Kerr modes with hopping on a tetrahedron

The a are boson annihilation operators, with no limit on the numbers n = a†a. Enclose the lowest eigenvalue E₀ of
  (a) H = −8a₁†a₁ − 8a₂†a₂ − 8a₃†a₃ − 8a₄†a₄ + a₁†²a₁² + a₂†²a₂² + a₃†²a₃² + a₄†²a₄² − (4a₂†a₁ + 4a₃†a₁ + 4a₄†a₁ + 4a₃†a₂ + 4a₄†a₂ + 4a₄†a₃ + h.c.)
  (b) H = a₁†a₁ − 8a₂†a₂ + 2a₃†a₃ + a₄†a₄ + a₁†²a₁² + a₂†²a₂² + a₃†²a₃² + a₄†²a₄² − (4a₂†a₁ + 6a₃†a₁ + 6a₄†a₁ + 4a₃†a₂ + 4a₄†a₂ + 6a₄†a₃ + h.c.)
  (c) H = 2a₁†a₁ + 2a₂†a₂ + 2a₃†a₃ + 2a₄†a₄ + a₁†²a₁² + a₂†²a₂² + a₃†²a₃² + a₄†²a₄² − (6a₂†a₁ + 6a₃†a₁ + 6a₄†a₁ + 6a₃†a₂ + 6a₄†a₂ + 6a₄†a₃ + h.c.)
  (d) H = a₁†²a₁² + a₂†²a₂² + a₃†²a₃² + a₄†²a₄² − (6a₂†a₁ + 6a₃†a₁ + 6a₄†a₁ + 6a₃†a₂ + 6a₄†a₂ + 6a₄†a₃ + h.c.)

(a) With |A|² = A†A, put each term that changes the n's into a square:
  4|a₁ − a₂|² = 4a₁†a₁ + 4a₂†a₂ − (4a₂†a₁ + h.c.)
  4|a₁ − a₃|² = 4a₁†a₁ + 4a₃†a₃ − (4a₃†a₁ + h.c.)
  4|a₁ − a₄|² = 4a₁†a₁ + 4a₄†a₄ − (4a₄†a₁ + h.c.)
  4|a₂ − a₃|² = 4a₂†a₂ + 4a₃†a₃ − (4a₃†a₂ + h.c.)
  4|a₂ − a₄|² = 4a₂†a₂ + 4a₄†a₄ − (4a₄†a₂ + h.c.)
  4|a₃ − a₄|² = 4a₃†a₃ + 4a₄†a₄ − (4a₄†a₃ + h.c.)
Since a†²a² = n(n − 1), what is left is a function of each whole number n:
  n₁(n₁ − 1) − 20n₁ ≥ −110, at n₁ = 10
  n₂(n₂ − 1) − 20n₂ ≥ −110, at n₂ = 10
  n₃(n₃ − 1) − 20n₃ ≥ −110, at n₃ = 10
  n₄(n₄ − 1) − 20n₄ ≥ −110, at n₄ = 10
The squares are nonnegative, so adding all this gives E₀ ≥ −440.

For an upper bound, take coherent states with α = (3, 3, 3, 3), which replace each a and a† by its α. Then ⟨H⟩ = −8·9 − 8·9 − 8·9 − 8·9 + 81 + 81 + 81 + 81 − 8·9 − 8·9 − 8·9 − 8·9 − 8·9 − 8·9 = −396.

Hence −440 ≤ E₀ ≤ −396, a gap of 11% of the trial energy's depth below the vacuum (at 0).

(b) Take
  4|a₁ − a₂|² = 4a₁†a₁ + 4a₂†a₂ − (4a₂†a₁ + h.c.)
  6|a₁ − a₃|² = 6a₁†a₁ + 6a₃†a₃ − (6a₃†a₁ + h.c.)
  6|a₁ − a₄|² = 6a₁†a₁ + 6a₄†a₄ − (6a₄†a₁ + h.c.)
  4|a₂ − a₃|² = 4a₂†a₂ + 4a₃†a₃ − (4a₃†a₂ + h.c.)
  4|a₂ − a₄|² = 4a₂†a₂ + 4a₄†a₄ − (4a₄†a₂ + h.c.)
  6|a₃ − a₄|² = 6a₃†a₃ + 6a₄†a₄ − (6a₄†a₃ + h.c.)
What is left is
  n₁(n₁ − 1) − 15n₁ ≥ −64, at n₁ = 8
  n₂(n₂ − 1) − 20n₂ ≥ −110, at n₂ = 10
  n₃(n₃ − 1) − 14n₃ ≥ −56, at n₃ = 7
  n₄(n₄ − 1) − 15n₄ ≥ −64, at n₄ = 8
So E₀ ≥ −294.

For an upper bound, take coherent states with α = (2.8, 3, 2.8, 2.8). Then ⟨H⟩ = 7.84 − 8·9 + 2·7.84 + 7.84 + 61.4656 + 81 + 61.4656 + 61.4656 − 8·8.4 − 12·7.84 − 12·7.84 − 8·8.4 − 8·8.4 − 12·7.84 = −259.0832.

Hence −294 ≤ E₀ ≤ −259.0832, a gap of 13% of the trial energy's depth below the vacuum (at 0).

(c) Take
  6|a₁ − a₂|² = 6a₁†a₁ + 6a₂†a₂ − (6a₂†a₁ + h.c.)
  6|a₁ − a₃|² = 6a₁†a₁ + 6a₃†a₃ − (6a₃†a₁ + h.c.)
  6|a₁ − a₄|² = 6a₁†a₁ + 6a₄†a₄ − (6a₄†a₁ + h.c.)
  6|a₂ − a₃|² = 6a₂†a₂ + 6a₃†a₃ − (6a₃†a₂ + h.c.)
  6|a₂ − a₄|² = 6a₂†a₂ + 6a₄†a₄ − (6a₄†a₂ + h.c.)
  6|a₃ − a₄|² = 6a₃†a₃ + 6a₄†a₄ − (6a₄†a₃ + h.c.)
What is left is
  n₁(n₁ − 1) − 16n₁ ≥ −72, at n₁ = 8
  n₂(n₂ − 1) − 16n₂ ≥ −72, at n₂ = 8
  n₃(n₃ − 1) − 16n₃ ≥ −72, at n₃ = 8
  n₄(n₄ − 1) − 16n₄ ≥ −72, at n₄ = 8
So E₀ ≥ −288.

For an upper bound, take coherent states with α = (2.8, 2.8, 2.8, 2.8). Then ⟨H⟩ = 2·7.84 + 2·7.84 + 2·7.84 + 2·7.84 + 61.4656 + 61.4656 + 61.4656 + 61.4656 − 12·7.84 − 12·7.84 − 12·7.84 − 12·7.84 − 12·7.84 − 12·7.84 = −255.8976.

Hence −288 ≤ E₀ ≤ −255.8976, a gap of 13% of the trial energy's depth below the vacuum (at 0).

(d) Take
  6|a₁ − a₂|² = 6a₁†a₁ + 6a₂†a₂ − (6a₂†a₁ + h.c.)
  6|a₁ − a₃|² = 6a₁†a₁ + 6a₃†a₃ − (6a₃†a₁ + h.c.)
  6|a₁ − a₄|² = 6a₁†a₁ + 6a₄†a₄ − (6a₄†a₁ + h.c.)
  6|a₂ − a₃|² = 6a₂†a₂ + 6a₃†a₃ − (6a₃†a₂ + h.c.)
  6|a₂ − a₄|² = 6a₂†a₂ + 6a₄†a₄ − (6a₄†a₂ + h.c.)
  6|a₃ − a₄|² = 6a₃†a₃ + 6a₄†a₄ − (6a₄†a₃ + h.c.)
What is left is
  n₁(n₁ − 1) − 18n₁ ≥ −90, at n₁ = 9
  n₂(n₂ − 1) − 18n₂ ≥ −90, at n₂ = 9
  n₃(n₃ − 1) − 18n₃ ≥ −90, at n₃ = 9
  n₄(n₄ − 1) − 18n₄ ≥ −90, at n₄ = 9
So E₀ ≥ −360.

For an upper bound, take coherent states with α = (3, 3, 3, 3). Then ⟨H⟩ = 81 + 81 + 81 + 81 − 12·9 − 12·9 − 12·9 − 12·9 − 12·9 − 12·9 = −324.

Hence −360 ≤ E₀ ≤ −324, a gap of 11% of the trial energy's depth below the vacuum (at 0).